Two electrons on a sphere, between two solvable couplings

Two electrons on the surface of a sphere in ℝ³ have H = −½(∇₁² + ∇₂²) + V, with V = 5/r along the chord r, for unit radius. For a radius of 5 bohr the energy is E/25 hartree. E is the lowest level of symmetry ³D°, whose states are functions of r times (x₁y₂ − x₂y₁)(z₁ + z₂) + (x₁z₂ − x₂z₁)(y₁ + y₂).

Bounds are rounded outwards (lower ones down, upper ones up), and λ's fraction of the way between the solvable couplings is rounded down. Relative errors come from the printed numbers.

Write the state as f(r) times the free state with orbital momenta 1 and 2. On f, H = 4 + K + V, and means ⟨…⟩ have the weight r³(4 − r²)² on [0, 2]. Here Krᵏ = ¼k(k + 8) rᵏ − k(k + 2) rᵏ⁻². With V = λ/r and ε = E − 4, f = Σcₖrᵏ needs k(k + 2)cₖ = λcₖ₋₁ + [¼(k − 2)(k + 6) − ε]cₖ₋₂, with c₀ = 1.

To end at degree 1 the series needs ε = 9/4, and then c₁ = (1/3)λ and c₂ = −9/32 + (1/24)λ². The largest zero of c₂, λ² = 27/4, λ ≈ 2.59808, gives the nodeless ground state f ≈ 1 + 0.8660r.

To end at degree 2 the series needs ε = 5, and then c₁ = (1/3)λ, c₂ = −5/8 + (1/24)λ² and c₃ = −(37/360)λ + (1/360)λ³. The largest zero of c₃, λ² = 37, λ ≈ 6.08276, gives likewise f ≈ 1 + 2.028r + 0.9167r².

ε(λ) is concave, being a minimum of linear functions, and λ = 5 lies at least 0.68927 of the way from 2.59808 to 6.08276, so ε ≥ 9/4 + 0.68927 × 11/4 ≥ 4.145. The two exact states, used as trial states, give the tangents 9/4 + 2.40192 × 0.82585 ≤ 4.2337 and 5 − 1.08276 × 0.75906 ≤ 4.1782, whose slopes are their means of 1/r.

At λ = 5 itself, take ε = 3.9, the best from a scan, and stop at degree 2, working with exact coefficients and rounding only for display:
f ≈ 1 + (5/3)r + 0.55417r²
(K + V − 3.9)f ≈ 0.02083r + 0.6096r².
Both are positive, so Barta gives ε ≥ 3.9.

⟨Krᵏ⟩ = 0 and ⟨r⟩ = 128/105 give ⟨r²⟩ = 8/5, ⟨r³⟩ = 512/231 and ⟨r⁴⟩ = 16/5. So Barta's unrounded f has ⟨f²⟩ ≈ 16.358, mean 3.9 + 0.269877 and variance 0.00334. The series ends at degree 3 with one change of sign at λ ≈ 3.303, where the second level is therefore at least 33/4, and it rises with λ, so Temple subtracts 0.00334/(33/4 − 4.169877).

Against the estimate ε ≈ 4.16929574 from 14 powers:
method | ε | relative error
chord | ≥ 4.145 | 0.58%
series of degree 2 | ≥ 3.9 | 6.5%
Temple | ≥ 4.16905 | 0.0059%
better tangent | ≤ 4.1782 | 0.21%
mean of Barta's f | ≤ 4.16988 | 0.014%
Hence 8.16905 ≤ E ≤ 8.16988.